Anticommutation bounds for the Kitaev model in a field on a ring of 16

With Pauli matrices X, Y, Z on 16 sites, H is the sum of
XᵢXⱼ on i–j = 1–2, 3–4, 5–6, 7–8, 9–10, 12–13, 15–16
YᵢYⱼ on i–j = 1–16, 4–5, 6–7, 11–12, 14–15
ZᵢZⱼ on i–j = 2–3, 8–9, 10–11, 13–14
−Zᵢ on every site
Bound its lowest eigenvalue E₀.

Bounds, including those on the stars' eigenvalues, are rounded outwards (lower ones down, upper ones up). Percentages come from the printed bounds.

The 32 terms alone give E₀ ≥ −32×1 = −32. If strings P anticommute in pairs, (Σ cP)² = Σ c². Split H into such groups, and add up their minima:
  X₁X₂ + Y₁Y₁₆ − Z₁ ≥ −√3
  X₃X₄ + Y₄Y₅ − Z₄ ≥ −√3
  X₅X₆ − Z₆ ≥ −√2
  X₇X₈ + Y₆Y₇ − Z₇ ≥ −√3
  X₉X₁₀ − Z₉ ≥ −√2
  X₁₂X₁₃ + Y₁₁Y₁₂ − Z₁₂ ≥ −√3
  X₁₅X₁₆ + Y₁₄Y₁₅ − Z₁₅ ≥ −√3
  the 13 terms left, one by one, ≥ −13
So E₀ ≥ −5×√3 − 2×√2 − 13×1 ≥ −24.489.

Halving some terms between two groups does better:
  0.5X₁X₂ + 0.5Y₁Y₁₆ − Z₁ ≥ −√1.5
  0.5X₁X₂ − Z₂ ≥ −√1.25
  0.5X₃X₄ + 0.5Y₄Y₅ − Z₄ ≥ −√1.5
  0.5X₃X₄ − Z₃ ≥ −√1.25
  0.5X₅X₆ + 0.5Y₄Y₅ − Z₅ ≥ −√1.5
  0.5X₅X₆ + 0.5Y₆Y₇ − Z₆ ≥ −√1.5
  0.5X₇X₈ + 0.5Y₆Y₇ − Z₇ ≥ −√1.5
  0.5X₇X₈ − Z₈ ≥ −√1.25
  0.5X₉X₁₀ + Z₈Z₉ ≥ −√1.25
  0.5X₉X₁₀ + Z₁₀Z₁₁ ≥ −√1.25
  0.5X₁₂X₁₃ + 0.5Y₁₁Y₁₂ − Z₁₂ ≥ −√1.5
  0.5X₁₂X₁₃ − Z₁₃ ≥ −√1.25
  0.5X₁₅X₁₆ + 0.5Y₁Y₁₆ − Z₁₆ ≥ −√1.5
  0.5X₁₅X₁₆ + 0.5Y₁₄Y₁₅ − Z₁₅ ≥ −√1.5
  0.5Y₁₁Y₁₂ − Z₁₁ ≥ −√1.25
  0.5Y₁₄Y₁₅ + Z₁₃Z₁₄ ≥ −√1.25
  the 4 terms left, one by one, ≥ −4
So E₀ ≥ −8×√1.5 − 8×√1.25 − 4×1 ≥ −22.743.

Or split H into stars, each with the field on a site and half of each of its bonds. Their lowest eigenvalues are at least −1.225 for {1,4,5,6,7,12,15,16} and −1.582 for {2,3,8,9,10,11,13,14}, so E₀ ≥ −22.456.

From above, take a stabilizer state with Z₁ = Z₂ = Z₅ = Z₆ = Z₇ = Z₈ = Z₁₁ = Z₁₂ = Z₁₃ = Z₁₅ = Z₁₆ = +1 and X₃X₄ = X₉X₁₀ = Z₁₃Z₁₄ = −1. Then Z₁₄ = Z₁₃Z₁₄·Z₁₃ = −1 (frustrated). The other 17 terms average 0, as each anticommutes with one of these (X₁X₂ with Z₁, X₅X₆ with Z₅, X₇X₈ with Z₇, X₁₂X₁₃ with Z₁₂, X₁₅X₁₆ with Z₁₅, Y₁Y₁₆ with Z₁, Y₄Y₅ with Z₅, Y₆Y₇ with Z₆, …). So E₀ ≤ −14×1 + 1 = −13.

A Lanczos vector on 65,536 states certifies E₀ ≤ −16.07947. Relative to that upper bound, the groups are 41% off, the stars 40% and the stabilizer state 19%. A moment bound minimizes ⟨H⟩ requiring only ⟨O†O⟩ ≥ 0, for O in the span of 1 and:
  the 48 single Paulis (194 moments after symmetry): E₀ ≥ −18.897, 18% off
  the 32 terms, knowing only which anticommute (Lovász): E₀ ≥ −22.424, 39% off
  the terms, with their true products (476 moments, 0.1 s): E₀ ≥ −16.337, 1.6% off
  + all strings on a site or bond (1882 moments, 2 s): E₀ ≥ −16.104, 0.15% off
  + products of touching terms (2258 moments, 4 s): E₀ ≥ −16.0827, 0.020% off

Uncertified means of each type of term:
term | Lovász | last relaxation | a ground state
XX | −0.369 | −0.570 | −0.569
YY | −0.389 | −0.430 | −0.429
ZZ | −0.936 | 0.327 | 0.332
Z | 0.885 | 0.703 | 0.705